A renormalized lower bound for a spin-½ chain with XXZ, XZX and ZYY terms

Each site n ∈ ℤ has a spin ½, with Pauli matrices Xₙ, Yₙ, Zₙ, and

H = Σₙ [XₙXₙ₊₁Zₙ₊₂ − XₙZₙ₊₁Xₙ₊₂ − ZₙYₙ₊₁Yₙ₊₂].

Bound the ground-state energy per site, e, by consistent marginals that a matrix-product tensor compresses.

Bounds are rounded outwards (lower ones down, upper ones up). Gaps come from the printed numbers.

Turning every second spin by π about z makes the summand −XₙXₙ₊₁Zₙ₊₂ − XₙZₙ₊₁Xₙ₊₂ + ZₙYₙ₊₁Yₙ₊₂, and all below is in that frame. Take the matrix-product state with A(↑) = [[8, 2], [−2, −4]] and A(↓) = [[−5, 5], [−5, −5]]. On the entries 11, 12, 22 of a symmetric M, its transfer map M → ΣAMAᵀ is [[89, −18, 29], [9, −36, −33], [29, 66, 41]], with leading eigenvalue 102.23. Contracting with the left and right fixed points [[0.698, 0.027], [0.027, 0.302]] and [[0.698, −0.027], [−0.027, 0.302]] (shown rounded) gives ⟨XₙXₙ₊₁Zₙ₊₂⟩ = 0.2784, ⟨XₙZₙ₊₁Xₙ₊₂⟩ = 0.8155 and ⟨ZₙYₙ₊₁Yₙ₊₂⟩ = −0.0248, so e ≤ −1.118. Bond dimension χ = 48 gives e ≤ −1.352. The best product state found has −0.770, which puts the correlation energy at about 0.582. Gaps to −1.352, in brackets below, are fractions of that.

Minimizing the energy over density matrices of a window whose left and right marginals agree gives e ≥ −2.098 on 3 sites (128%), −1.733 on 4 (65%), −1.479 on 5 (22%), −1.472 on 6 (21%), −1.402 on 7 (8.6%) and −1.395 on 8 (7.4%), the last in 14 s.

Beyond six sites, keep only ω = (1⊗W⊗1)ρ(1⊗W⊗1)ᵀ, of side 4χ², where W sends the inner spins to the product of their matrices: ↑↑ → [[60, 8], [−8, 12]], ↑↓ → [[−50, 30], [30, 10]], ↓↑ → [[−50, −30], [−30, 10]], ↓↓ → [[0, −50], [50, 0]], and so on. If R and L multiply in one more spin's matrix on the right and on the left, the next length's ω′ ⪰ 0 has tr_right ω′ = (1⊗R)ω(1⊗R)ᵀ and tr_left ω′ = (L⊗1)ω(L⊗1)ᵀ. The state is also averaged over the rotation by π about z, which the six-site ρ must respect. The true state meets all these conditions whatever the tensor, so each entry below is a lower bound on e. A column ends when it stalls, closes the gap or grows costly.

sites | side of ρ | the tensor above | a χ = 3 tensor with energy −1.253 | a χ = 4 tensor with energy −1.313
8 | 256 | −1.414 (11%), 0.2 s | −1.40601 (9.3%), 0.5 s | −1.403 (8.8%), 3 s
12 | 4096 | −1.411 (10%), 0.3 s | −1.393 (7.0%), 1 s | −1.385 (5.7%), 14 s
16 | 65536 | −1.411 (10%), 0.5 s | −1.389 (6.4%), 2 s | −1.378 (4.5%), 25 s
24 | 2²⁴ | not run | −1.388 (6.2%), 3 s | −1.376 (4.1%), 49 s
32 | 2³² | not run | −1.388 (6.2%), 6 s | not run

Compression leaves a gap of 0.024 at best in this table, 1.8 times smaller than the 0.043 of eight full sites. A random χ = 2 tensor gives −1.419 (12%) on 12 sites. Altogether −1.376 ≤ e ≤ −1.352. The lower bound comes from the table's entry for 24 sites and χ = 4, and the upper from the state with χ = 48, by separate certificates that are not printed.

uncertified mean, in the turned frame | optimum on 24 sites, χ = 4 | a trial state of large χ
XₙXₙ₊₁Zₙ₊₂ | 0.4338 | 0.4326
XₙZₙ₊₁Xₙ₊₂ | 0.6423 | 0.6255
ZₙYₙ₊₁Yₙ₊₂ | −0.2992 | −0.2940